Raising a lower bound with many small moment matrices: two C–H σ bonds and one lone pair of methanediol with its C–H6 bond stretched to 1.25 Å

Methanediol (CH₄O₂, SMILES OCO, with its heavy atoms numbered from the left), with its C–H6 bond stretched from 1.10 to 1.25 Å. Bond lengths in Å: C–H5 1.10. We keep 6 electrons in 5 localized RHF/def2-SVP orbitals, and freeze the other 20. Filled in the mean field: 1 = σ(C–H5), 2 = p(O3), 3 = σ(C–H6). Empty: 4 = σ*(C–H6), 5 = σ*(C–H5).

Let a_p and b_p remove an up and a down electron from orbital p, and E_pq = a_p†a_q + b_p†b_q. Then H = Σ h_pq E_pq + ½ Σ (pq|rs) (E_pq E_rs − δ_qr E_ps) is defined by these rounded integrals, with h_pq = h_qp and (pq|rs) = (qp|rs) = (rs|pq). Any others are set to zero. That can drop small repulsion integrals, apart from their mean field, which we add to h. With that and the rounding, this H is only a model of the active space. Energies are in millihartree.
h11 = −2767, h22 = −2408, h33 = −2608, h44 = −1948, h55 = −1878, h12 = 4, h13 = −123, h14 = −32, h15 = −257, h23 = 72, h24 = 6, h34 = −290, h35 = −35, h45 = −8
(11|11) = 718, (11|22) = 290, (11|33) = 390, (11|44) = 407, (11|55) = 640, (22|22) = 750, (22|33) = 279, (22|44) = 292, (22|55) = 290, (33|33) = 660, (33|44) = 604, (33|55) = 397, (44|44) = 602, (44|55) = 414, (55|55) = 626
(13|13) = 14, (14|14) = 20, (15|15) = 154, (23|23) = 3, (24|24) = 9, (34|34) = 157, (35|35) = 18, (45|45) = 21
(11|13) = 12, (11|15) = 10, (11|23) = −8, (11|24) = −12, (11|34) = 102, (11|35) = 29, (11|45) = 8, (22|12) = −2, (22|13) = −4, (22|14) = −8, (22|15) = 41, (22|23) = −10, (22|24) = 50, (22|34) = 47, (22|35) = −8, (22|45) = −15, (33|12) = −2, (33|13) = 21, (33|14) = 29, (33|15) = 88, (33|23) = 8, (33|24) = −23, (33|34) = 8, (33|35) = 3, (33|45) = 7, (44|13) = 14, (44|14) = 21, (44|15) = 99, (44|23) = 6, (44|24) = −23, (44|34) = 11, (55|13) = 7, (55|15) = 6, (55|23) = −7, (55|24) = −11, (55|34) = 108, (55|35) = 20, (55|45) = 2
(12|14) = −2, (13|14) = 15, (13|15) = 10, (13|34) = 8, (13|35) = 13, (13|45) = 13, (14|15) = 6, (14|23) = 2, (14|34) = −3, (14|35) = 13, (14|45) = 17, (15|23) = −2, (15|24) = −4, (15|34) = 44, (15|35) = −6, (15|45) = −7, (23|34) = −12, (24|34) = 5, (34|35) = 3, (34|45) = −6, (35|45) = 17

E₀ is the lowest energy of this finite-basis H for 6 electrons with total spin 0. ⟨H⟩ is linear in the moments γ_pq = ⟨E_pq⟩ and Γ(pq|rs) = ⟨E_pq E_rs⟩ − δ_qr γ_ps, the spin-free one- and two-electron reduced density matrices (RDMs). As H is real, we can take the state to be real, with γ_pq = γ_qp and Γ(pq|rs) = Γ(rs|pq) = Γ(qp|sr). Minimizing ⟨H⟩ over all values of the moments that meet a chosen set of necessary conditions is a semidefinite program, and gives a lower bound (the variational 2-RDM method, or bootstrap).

Our operators are the excitations E_pq, the triplet excitations M_pq = √6 b_p†a_q, the singlet pairs S_pq = b_q a_p + b_p a_q, the triplet pairs T_pq = √6 a_q a_p, the hole pairs S† and T†, and c_p = √2 a_p and c†. The square roots only clear fractions. Averaging a state over all directions of its spin leaves γ and Γ unchanged, so we always do so, for trial states too. Then γ and Γ determine the averages of our operators' products, through ⟨a_p†a_q⟩ = γ_pq/2, ⟨a_p†b_r†b_s a_q⟩ = [2Γ(pq|rs) + Γ(ps|rq)]/6 and ⟨a_p†a_r†a_s a_q⟩ = [Γ(pq|rs) − Γ(ps|rq)]/6, and the same with a and b exchanged.

The N-representability conditions that we impose are:
- Sum rules, two for the number of electrons and one for the total spin: Σ γ_pp = 6, Σ_r Γ(pq|rr) = 5γ_pq and Σ_r Γ(pr|rq) = −γ_pq.
- The square O†O has ⟨O†O⟩ ≥ 0 for every real combination O of the operators in a chosen basis, so that their moment matrix ⟨A†B⟩ is positive semidefinite. It has a block for each type of operator, and the constant 1 counts as type E. Complete blocks give the P (S, T), Q (S†, T†) and G (E, M) conditions.

For a cubic operator O, the three-body terms cancel in the anticommutator {O†, O} = O†O + OO†, which we take as its square. So ⟨{O†, O}⟩ ≥ 0 is one more condition on the same moments (Erdahl). Cubic operators in the basis get blocks of their own, with entries ⟨{A†, B}⟩. The blocks Ec and Ma hold the products E_pq c_r (spin 1/2) and M_pq a_r (spin 3/2), and if complete they give the T2 condition. Sc and Ta hold S_pq c_r (spin 1/2) and T_pq a_r (spin 3/2), and give T1. Not all are independent, as S_pq c_r + S_qr c_p + S_rp c_q = 0.

This H is small enough to diagonalize, so we do that first. To make a trial state, we take the main kets of the exact lowest state, and optimize and round their amplitudes. This trial state, which we don't normalize, gives an upper bound. In its kets, pq creates the singlet pair a_p†b_q† + a_q†b_p†, and pp creates a_p†b_p†.
ψ = 1000|11 22 33⟩ − 114|11 22 44⟩ − 89|22 33 55⟩ − 22|15 22 34⟩ − 12|14 22 35⟩ + 11|22 44 55⟩ − 9|22 33 44⟩ − 8|11 22 55⟩ + 8|11 23 44⟩ − 8|13 22 44⟩ − 8|13 22 55⟩ − 4|11 33 44⟩ − 3|14 22 33⟩ − 3|22 33 45⟩ − 2|11 22 45⟩ + 2|15 22 33⟩ + 2|15 24 33⟩ + |14 22 55⟩ + |22 35 44⟩
Its energy is U ≈ −9671.254, and its correlation energy, counted from its first ket, is 35. The orbitals hold 1.98, 2.00, 1.97, 0.03 and 0.02 electrons. By the gap we mean U minus the lower bound, and by a gain or loss a rise or fall of the lower bound. We also use E₀ to judge our progress and decide when to stop.

We start with every linear and quadratic operator in the basis. The bound is then −9672.218.

Small matrices are cheaper than large ones, so instead of enlarging that basis we now choose small sets of operators of one type, and require each set's own moment matrix to be positive semidefinite. Sets may overlap. A step can start a new set, extend one, or merge two, and its cost is the number of new entries below the diagonal. At each step we look for moves that would rule out the current minimizer, and shortlist them by cheap estimates that use ψ. We try each candidate by solving again, and keep the one that gains most for its cost. Those that we show or work through are picked afterwards: the best of each sort of move, and a random sample of the others. Choices are made before rounding, and ties or very near ties are broken arbitrarily. Gains, losses and computed bounds follow from the rounded gaps, so a very small gain or loss shows as zero. Moments, matrix entries, weights and other diagnostics are each rounded from unrounded values, so they can disagree in the last digits, or show as zero when small. Numbers are computed in floating point unless they are called proved. Proved bounds are rounded outwards, and the windows between them come from the printed numbers, as do percentages. By the minimizer we mean the optimal moments, taken near their analytic centre if they aren't unique.

Steps 1 and 2, showing only what we keep:
step | gap | choice | cost | gain
1 | 0.964 | start {M43a5, M51a5} | 1 | 0.199
2 | 0.765 | start {S44c1, S55c1} | 1 | 0.195

The dual solution is a certificate: it writes ⟨H⟩ as the bound plus nonnegative terms, such as weighted squares. A term's slack is its value in ψ, so the slacks add up to the gap and show where the bound, or ψ, falls short. In a tight certificate, an operator's square can therefore have a large weight only if the operator nearly annihilates ψ. A certificate's split into squares isn't unique, so squares that we quote in different places can come from different splits.

Step 3. The gap is 0.570. We try 18 candidates, and show 6.
Terms with most slack, taking at most one from each block: the square of E33 + 0.97 E44 − 0.87 E11 − 0.87 E55 + … with weight 59 has 0.16; the square of S55c1 − 0.1 S44c1 with weight 104 has 0.11; the square of M15 + 0.78 M23 − 0.62 M44 − 0.49 M34 + … with weight 30 has 0.039.
candidate | a violated O | ⟨{O†, O}⟩ | in ψ | cost | gain
add M53a4 to {M43a5, M51a5} | M51a5 − 0.8 M53a4 − 0.2 M43a5 | −0.0015 | 0.00057 | 2 | 0.096
start {M41a4, M43a5} | M41a4 + 0.2 M43a5 | −0.0016 | 0.00041 | 1 | 0.020
start {M41a5, M43a4, M51a4} | M43a4 − 0.3 M41a5 − 0.1 M51a4 | −0.0020 | 0.00038 | 3 | 0.186
start {S11c4, S33c4} | S33c4 − 0.1 S11c4 | −0.0017 | 0.00041 | 1 | 0.032
start {S11c4, S33c4, S35c1} | S33c4 + 0.4 S35c1 − 0.1 S11c4 | −0.0029 | 0.00033 | 3 | 0.060
start {S45c1, S55c3} | S45c1 + 0.2 S55c3 | −0.0019 | 0.00062 | 1 | 0.024
We start {M41a5, M43a4, M51a4}.

Step 4. The gap is 0.384. We try 19 candidates, and show 7.
Terms with most slack: the square of E34 + 0.91 E55 + 0.9 E11 − 1.19 + … with weight 125 has 0.13; the square of M43a4 − 0.67 M41a5 − 0.2 M51a4 with weight 120 has 0.038; the square of T34† + 0.78 T15† + 0.13 T14† − 0.12 T24† + … with weight 116 has 0.033.
candidate | a violated O | ⟨{O†, O}⟩ | in ψ | cost | gain
add M31a4 to {M41a5, M43a4, M51a4} | M43a4 − 0.7 M41a5 − 0.2 M51a4 − 0.1 M31a4 | −0.0010 | 0.0010 | 3 | 0.054
start {M31a5, M41a4, M54a5} | M31a5 − 0.8 M54a5 + 0.3 M41a4 | −0.0023 | 0.00037 | 3 | 0.013
start {M41a4, M43a5} | M41a4 + 0.2 M43a5 | −0.00061 | 0.00041 | 1 | 0.008
start {M51a4, M53a5} | M53a5 + 0.23 M51a4 | −0.00064 | 0.00050 | 1 | 0.006
start {S11c5, S34c1, S55c3} | S11c5 − 0.6 S34c1 − 0.1 S55c3 | −0.0020 | 0.0018 | 3 | 0.010
start {S15c3, S33c4} | S33c4 − 0.7 S15c3 | −0.0018 | 0.00088 | 1 | 0.004
start {S15c3, S33c4, S44c1} | S33c4 − 0.6 S15c3 − 0.1 S44c1 | −0.0025 | 0.0016 | 3 | 0.012
We add M31a4 to {M41a5, M43a4, M51a4}.

Step 5. The gap is 0.330. We try 18 candidates, and show 4.
Slack in each block or other part of the certificate, leaving out any that rounds to zero: E 0.195, M 0.018, S 0.018, S† 0.017, T† 0.037, Ma 0.045.
The minimizer has Γ(13|54) = −0.0016 (−0.0010 in ψ; coefficient 26 in ⟨H⟩, counting every term with this moment) and Γ(14|53) = −0.0004 (0.0000 in ψ; coefficient 26 in ⟨H⟩). For A = S11c5 and B = S34c1,
⟨{A†, A}⟩ = 8 − 8γ11 − 4γ55 + 4Γ(11|11) + 4Γ(11|55) = 0.0007
⟨{A†, B}⟩ = −2Γ(13|54) − 2Γ(14|53) = 0.0041, ⟨{B†, B}⟩ = 4 − 2γ11 − 2γ33 − 2γ44 + Γ(11|33) + Γ(11|44) + 2Γ(33|44) + 2Γ(34|43) = 0.0051
So O = A − 0.6B has ⟨{O†, O}⟩ = −0.0024, against 0.00054 in ψ.
candidate | a violated O | ⟨{O†, O}⟩ | in ψ | cost | gain
add S34c5 to {S44c1, S55c1} | S55c1 − 0.7 S34c5 | −0.0017 | 0.0014 | 2 | 0.013
add S35c4 to {S44c1, S55c1} | S35c4 + 0.7 S55c1 − 0.1 S44c1 | −0.0010 | 0.00047 | 2 | 0.009
start {M13a4, M44a5} | M13a4 + 0.8 M44a5 | −0.0025 | 0.00019 | 1 | 0.017
start {S11c5, S34c1} | S11c5 − 0.6 S34c1 | −0.0024 | 0.00054 | 1 | 0.016
We start {M13a4, M44a5}.

Step 6. The gap is 0.313. We try 20 candidates, and show 6.
The minimizer has Γ(13|45) = −0.0156 (−0.0133 in ψ; coefficient 26 in ⟨H⟩). For A = M51a5, B = M43a5 and C = M14a5,
⟨{A†, A}⟩ = 3γ55 − Γ(11|55) − 2Γ(15|51) − 3Γ(55|55) = 0.00245
⟨{A†, B}⟩ = −2Γ(13|45) − Γ(15|43) = 0.01752, ⟨{B†, B}⟩ = 3γ44 − 2Γ(33|44) + Γ(33|55) − Γ(34|43) − Γ(35|53) − 2Γ(44|55) − Γ(45|54) = 0.1253
⟨{A†, C}⟩ = −3Γ(14|15) = 0.018, ⟨{B†, C}⟩ = −3Γ(14|34) = −0.05, ⟨{C†, C}⟩ = 3γ11 − 2Γ(11|44) − 2Γ(11|55) − Γ(14|41) − Γ(15|51) + Γ(44|55) − Γ(45|54) = 5.86
So O = A − 0.14B − 0.004C has ⟨{O†, O}⟩ = −0.00011, against 0.00017 in ψ.
candidate | a violated O | ⟨{O†, O}⟩ | in ψ | cost | gain
add M14a5 to {M43a5, M51a5} | M51a5 − 0.14 M43a5 − 0.004 M14a5 | −0.00011 | 0.00017 | 2 | 0.004
add M13a4 to {M31a4, M41a5, M43a4, M51a4} | M13a4 + 0.1 M31a4 | −0.00029 | 0.00014 | 4 | 0.011
add M14a5 to {M31a4, M41a5, M43a4, M51a4} | M41a5 − M43a4 + 0.2 M51a4 + 0.05 M31a4 − 0.01 M14a5 | −0.00038 | 0.00066 | 4 | 0.025
start {M11a3, M13a5, M31a5} | M31a5 − 0.4 M11a3 + 0.1 M13a5 | −0.00061 | 0.00035 | 3 | 0.007
start {M13a5, M31a5, M43a5} | M31a5 + 0.1 M13a5 − 0.03 M43a5 | −0.00031 | 0.00012 | 3 | 0.006
start {S11c5, S33c5} | S11c5 − 0.1 S33c5 | −0.00047 | 0.00014 | 1 | 0.009
We start {S11c5, S33c5}.

Step 7. The gap is 0.304. We try 22 candidates, and show 6.
candidate | a violated O | ⟨{O†, O}⟩ | in ψ | cost | gain
add M13a5 to {M43a5, M51a5} | M51a5 − 0.14 M43a5 − 0.03 M13a5 | −0.00015 | 0.00033 | 2 | 0.004
add M54a5 to {M43a5, M51a5} | M51a5 + 0.6 M54a5 − 0.1 M43a5 | −0.00066 | 0.00061 | 2 | 0.004
add M14a5 to {M31a4, M41a5, M43a4, M51a4} | M43a4 − 0.9 M41a5 − 0.16 M51a4 − 0.05 M31a4 + 0.01 M14a5 | −0.00035 | 0.00039 | 4 | 0.022
start {S11c5, S14c5, S34c5, S44c1} | S34c5 + 0.7 S11c5 + 0.7 S14c5 − 0.2 S44c1 | −0.0021 | 0.0011 | 6 | 0.013
start {S15c4, S33c4, S55c3} | S15c4 + 0.7 S33c4 − 0.2 S55c3 | −0.0012 | 0.0015 | 3 | 0.002
start {S35c1, S35c4} | S35c4 − 0.8 S35c1 | −0.00063 | 0.00027 | 1 | 0.002
We add M14a5 to {M31a4, M41a5, M43a4, M51a4}.

Step 8. The gap is 0.282. We try 21 candidates, and show 5.
The minimizer has γ44 = 0.0286 (0.0278 in ψ) and γ55 = 0.0180 (0.0176 in ψ). For A = S34c5, B = S11c5 and C = S44c1,
⟨{A†, A}⟩ = 4 − 2γ33 − 2γ44 − 2γ55 + 2Γ(33|44) + Γ(33|55) + 2Γ(34|43) + Γ(44|55) = 0.0044
⟨{A†, B}⟩ = 4Γ(13|14) = −0.00105, ⟨{B†, B}⟩ = 8 − 8γ11 − 4γ55 + 4Γ(11|11) + 4Γ(11|55) = 0.0009
⟨{A†, C}⟩ = 2Γ(15|43) = 0.0273, ⟨{B†, C}⟩ = −4Γ(14|54) = 0.0007, ⟨{C†, C}⟩ = 8 − 4γ11 − 8γ44 + 4Γ(11|44) + 4Γ(44|44) = 0.167
So O = A + 0.7B − 0.2C has ⟨{O†, O}⟩ = −0.0011, against 0.0012 in ψ.
candidate | a violated O | ⟨{O†, O}⟩ | in ψ | cost | gain
add M13a5 to {M43a5, M51a5} | M51a5 − 0.14 M43a5 − 0.03 M13a5 | −0.00015 | 0.00033 | 2 | 0.005
add M14a5 to {M13a4, M44a5} | M13a4 + 0.8 M44a5 + 0.01 M14a5 | −0.00038 | 0.00049 | 2 | 0.004
add S15c4 to {S11c5, S33c5} | S11c5 − 0.3 S15c4 − 0.07 S33c5 | −0.00045 | 0.00044 | 2 | 0.004
add S35c4 to {S11c5, S33c5} | S35c4 − 0.9 S11c5 + 0.07 S33c5 | −0.0010 | 0.00016 | 2 | 0.005
start {S11c5, S34c5, S44c1} | S34c5 + 0.7 S11c5 − 0.2 S44c1 | −0.0011 | 0.0012 | 3 | 0.005
We add M13a5 to {M43a5, M51a5}.

Step 9. The gap is 0.277. We try 22 candidates, and show 6.
Terms with most slack: the square of E34 − 0.86 E15 + 0.55 E55 − 0.65 + … with weight 177 has 0.09; the square of T34† + 0.9 T15† + 0.14 T14† + 0.1 T35† + … with weight 102 has 0.029.
candidate | a violated O | ⟨{O†, O}⟩ | in ψ | cost | gain
add M53a5 to {M13a4, M44a5} | M13a4 + 0.7 M44a5 + 0.2 M53a5 | −0.00032 | 0.00025 | 2 | 0.003
add M32a3 to {M14a5, M31a4, M41a5, M43a4, M51a4} | M43a4 − 0.6 M41a5 − 0.16 M51a4 + 0.1 M32a3 − 0.04 M31a4 + 0.005 M14a5 | −0.000044 | 0.00013 | 5 | 0.005
add S35c4 to {S11c5, S33c5} | S11c5 − 0.9 S35c4 − 0.1 S33c5 | −0.00080 | 0.00020 | 2 | 0.004
start {S11c5, S14c5, S34c5, S44c1} | S34c5 + 0.7 S11c5 + 0.5 S14c5 − 0.2 S44c1 | −0.0017 | 0.0011 | 6 | 0.010
start {S14c5, S34c5, S44c1} | S34c5 + 0.6 S14c5 − 0.17 S44c1 | −0.00031 | 0.00040 | 3 | 0.003
start {S15c3, S15c4, S33c4, S55c3} | S15c4 + 0.9 S33c4 − 0.3 S15c3 − 0.2 S55c3 | −0.0014 | 0.0012 | 6 | 0.002
We add S35c4 to {S11c5, S33c5}.

Step 10. The gap is 0.273. We try 21 candidates, and show 4.
The minimizer has γ44 = 0.0285 (0.0278 in ψ) and γ55 = 0.0180 (0.0176 in ψ). For A = S34c5, B = S14c5 and C = S44c1,
⟨{A†, A}⟩ = 4 − 2γ33 − 2γ44 − 2γ55 + 2Γ(33|44) + Γ(33|55) + 2Γ(34|43) + Γ(44|55) = 0.00439
⟨{A†, B}⟩ = −2γ13 + 2Γ(13|44) + Γ(13|55) + 2Γ(14|43) = −0.00020, ⟨{B†, B}⟩ = 4 − 2γ11 − 2γ44 − 2γ55 + 2Γ(11|44) + Γ(11|55) + 2Γ(14|41) + Γ(44|55) = 0.0003
⟨{A†, C}⟩ = 2Γ(15|43) = 0.0272, ⟨{B†, C}⟩ = 2γ45 + 2Γ(14|51) − 2Γ(44|45) = 0.0008, ⟨{C†, C}⟩ = 8 − 4γ11 − 8γ44 + 4Γ(11|44) + 4Γ(44|44) = 0.167
So O = A + 0.6B − 0.17C has ⟨{O†, O}⟩ = −0.00033, against 0.00040 in ψ.
candidate | a violated O | ⟨{O†, O}⟩ | in ψ | cost | gain
add M14a5 to {M13a4, M44a5} | M13a4 + 0.8 M44a5 + 0.01 M14a5 | −0.00030 | 0.00049 | 2 | 0.004
add M53a5 to {M13a4, M44a5} | M13a4 + 0.7 M44a5 + 0.2 M53a5 | −0.00031 | 0.00025 | 2 | 0.004
add M32a3 to {M14a5, M31a4, M41a5, M43a4, M51a4} | M43a4 − 0.6 M41a5 − 0.16 M51a4 + 0.1 M32a3 − 0.04 M31a4 + 0.005 M14a5 | −0.000047 | 0.00013 | 5 | 0.006
start {S14c5, S34c5, S44c1} | S34c5 + 0.6 S14c5 − 0.17 S44c1 | −0.00033 | 0.00040 | 3 | 0.004
We add M14a5 to {M13a4, M44a5}.

Step 11. The gap is 0.269. We try 19 candidates, and show 6.
candidate | a violated O | ⟨{O†, O}⟩ | in ψ | cost | gain
merge {M13a5, M43a5, M51a5} and {M13a4, M14a5, M44a5} | M51a5 − 0.6 M13a4 − 0.6 M44a5 − 0.14 M43a5 − 0.01 M14a5 | −0.00064 | 0.00030 | 9 | 0.008
add M32a3 to {M14a5, M31a4, M41a5, M43a4, M51a4} | M43a4 − 0.6 M41a5 − 0.16 M51a4 + 0.1 M32a3 − 0.04 M31a4 + 0.005 M14a5 | −0.000046 | 0.00013 | 5 | 0.005
add M34a5 to {M14a5, M31a4, M41a5, M43a4, M51a4} | M41a5 + 0.06 M51a4 + 0.01 M34a5 − 0.003 M14a5 | −0.000072 | 0.00040 | 5 | 0.005
add M14a5 to {M13a5, M43a5, M51a5} | M51a5 − 0.14 M43a5 − 0.03 M13a5 − 0.005 M14a5 | −0.00014 | 0.00024 | 3 | 0.005
start {M11a3, M11a4, M31a5} | M31a5 − 0.6 M11a3 − 0.3 M11a4 | −0.00052 | 0.00087 | 3 | 0.001
start {S14c5, S34c5, S44c1} | S34c5 + 0.6 S14c5 − 0.17 S44c1 | −0.00032 | 0.00040 | 3 | 0.003
We add M14a5 to {M13a5, M43a5, M51a5}.

Step 12. The gap is 0.264. We try 20 candidates, and show 7.
The minimizer has γ44 = 0.0285 (0.0278 in ψ) and Γ(11|34) = 0.0006 (−0.0002 in ψ; coefficient 204 in ⟨H⟩). For A = S14c5, B = S33c4 and C = S13c5,
⟨{A†, A}⟩ = 4 − 2γ11 − 2γ44 − 2γ55 + 2Γ(11|44) + Γ(11|55) + 2Γ(14|41) + Γ(44|55) = 0.00036
⟨{A†, B}⟩ = −2Γ(13|53) = 0.00065, ⟨{B†, B}⟩ = 8 − 8γ33 − 4γ44 + 4Γ(33|33) + 4Γ(33|44) = 0.0012
⟨{A†, C}⟩ = −2γ34 + 2Γ(11|34) + 2Γ(13|41) + Γ(34|55) = 0.0004, ⟨{B†, C}⟩ = 2Γ(13|54) = −0.0021, ⟨{C†, C}⟩ = 4 − 2γ11 − 2γ33 − 2γ55 + 2Γ(11|33) + Γ(11|55) + 2Γ(13|31) + Γ(33|55) = 0.0063
So O = A − 0.9B − 0.4C has ⟨{O†, O}⟩ = −0.00066, against 0.00072 in ψ.
candidate | a violated O | ⟨{O†, O}⟩ | in ψ | cost | gain
merge {M13a4, M14a5, M44a5} and {M13a5, M14a5, M43a5, M51a5} | M51a5 − 0.7 M44a5 − 0.6 M13a4 − 0.14 M43a5 − 0.02 M13a5 − 0.01 M14a5 | −0.00060 | 0.00035 | 6 | 0.003
add M32a3 to {M14a5, M31a4, M41a5, M43a4, M51a4} | M43a4 − 0.6 M41a5 − 0.16 M51a4 + 0.1 M32a3 − 0.04 M31a4 + 0.006 M14a5 | −0.000044 | 0.00016 | 5 | 0.006
add M34a5 to {M14a5, M31a4, M41a5, M43a4, M51a4} | M41a5 + 0.06 M51a4 + 0.009 M34a5 − 0.004 M14a5 | −0.000063 | 0.00037 | 5 | 0.005
start {M11a3, M31a5, M51a4} | M11a3 − 0.8 M31a5 + 0.1 M51a4 | −0.00093 | 0.00092 | 3 | 0.002
start {S13c5, S14c5, S33c4} | S14c5 − 0.9 S33c4 − 0.4 S13c5 | −0.00066 | 0.00072 | 3 | 0.002
start {S13c5, S15c4, S33c4, S55c3} | S15c4 + 0.9 S33c4 + 0.3 S13c5 − 0.2 S55c3 | −0.0020 | 0.0013 | 6 | 0.003
start {S14c5, S34c5, S44c1} | S34c5 + 0.5 S14c5 − 0.17 S44c1 | −0.00031 | 0.00037 | 3 | 0.004
We start {S14c5, S34c5, S44c1}.

Steps 13 to 27, showing only what we keep:
step | gap | choice | cost | gain
13 | 0.260 | add S15c4 to {S11c5, S33c5, S35c4} | 3 | 0.004
14 | 0.256 | add M22a3 to {M14a5, M31a4, M41a5, M43a4, M51a4} | 5 | 0.006
15 | 0.250 | add S23c1 to {S14c5, S34c5, S44c1} | 3 | 0.003
16 | 0.247 | add S33c1 to {S14c5, S23c1, S34c5, S44c1} | 4 | 0.004
17 | 0.243 | add S11c3 to {S14c5, S23c1, S33c1, S34c5, S44c1} | 5 | 0.005
18 | 0.238 | add S15c4 to {S11c3, S14c5, S23c1, S33c1, S34c5, S44c1} | 6 | 0.007
19 | 0.231 | add S34c1 to {S11c3, S14c5, S15c4, S23c1, S33c1, S34c5, S44c1} | 7 | 0.008
20 | 0.223 | merge {S44c1, S55c1} and {S11c3, S14c5, S15c4, S23c1, S33c1, S34c1, S34c5, S44c1} | 7 | 0.007
21 | 0.216 | merge {M13a5, M14a5, M43a5, M51a5} and {M14a5, M22a3, M31a4, M41a5, M43a4, M51a4} | 15 | 0.020
22 | 0.196 | add S55c4 to {S11c3, S14c5, S15c4, S23c1, S33c1, S34c1, S34c5, S44c1, S55c1} | 9 | 0.017
23 | 0.179 | add M31a5 to {M13a5, M14a5, M22a3, M31a4, M41a5, M43a4, M43a5, M51a4, M51a5} | 9 | 0.011
24 | 0.168 | add M34a5 to {M13a5, M14a5, M22a3, M31a4, M31a5, M41a5, M43a4, M43a5, M51a4, M51a5} | 10 | 0.023
25 | 0.145 | start {S11c5, S14c5, S33c5} | 3 | 0.006
26 | 0.139 | add S34c1 to {S11c5, S14c5, S33c5} | 3 | 0.002
27 | 0.137 | add M54a5 to {M13a5, M14a5, M22a3, M31a4, M31a5, M34a5, M41a5, M43a4, M43a5, M51a4, M51a5} | 11 | 0.006

We stop here to keep the program small. We end with 5 sets and 126 entries, for which the bound is −9671.385 and the gap is 0.131:
set | loss if removed
M13a4, M14a5, M44a5 | 0.000
M13a5, M14a5, M22a3, M31a4, M31a5, M34a5, M41a5, M43a4, M43a5, M51a4, M51a5, M54a5 | 0.298
S11c5, S15c4, S33c5, S35c4 | 0.000
S11c3, S14c5, S15c4, S23c1, S33c1, S34c1, S34c5, S44c1, S55c1, S55c4 | 0.053
S11c5, S14c5, S33c5, S34c1 | 0.011
Merging all the sets of each type would take 169 entries and leave a gap of 0.115.

Completing every cubic block would leave a gap of 0.021.

The sum-of-squares certificate for the conditions that we chose, rounded to rational numbers and verified in exact arithmetic, proves E₀ ≥ −9671.386. These are some of its main squares:
weight | operator | slack
447 | E15 + 0.23 E34 + 0.1 E51 + 0.07 E44 + … | 0.050
118 | S33† + 0.33 S13† − 0.17 S24† + 0.11 S44† + … | 0.003
184 | S34c5 − 0.18 S44c1 − 0.17 S15c4 + 0.05 S34c1 + … | 0.006
148 | M41a5 − 0.32 M51a5 − 0.25 M31a5 + 0.07 M51a4 + … | 0.003
98 | M43a4 − 0.33 M31a5 + 0.2 M51a5 − 0.2 M22a3 + … | 0.005
67 | S55c1 + 0.71 S14c5 + 0.41 S15c4 − 0.12 S44c1 + … | 0.002
To see why S33† and S44† go together, note that S33†|11 22 44⟩ = S44†|11 22 33⟩. These kets have amplitudes −114 and 1000 in ψ, so they cancel in S33† + 0.11 S44†. Its square averages to 0.00037 in ψ, against 0.052 for S33† alone.
Since M31a5 takes an electron from the nearly empty σ*(C–H5), and its adjoint puts an electron into the nearly full σ(C–H5), both nearly annihilate ψ, and its square averages to only 0.0010 there.
Since S55c1 takes an electron from the nearly empty σ*(C–H5), and its adjoint puts an electron into the nearly full σ(C–H5), both nearly annihilate ψ, and its square averages to only 0.0022 there.

With the trial state, we have proved −9671.386 ≤ E₀ ≤ −9671.253, a window of 0.133, or 0.38% of ψ's correlation energy. Our earlier diagonalization gave E₀ ≈ −9671.275, so the lower bound is off by 0.111 and the upper by 0.022.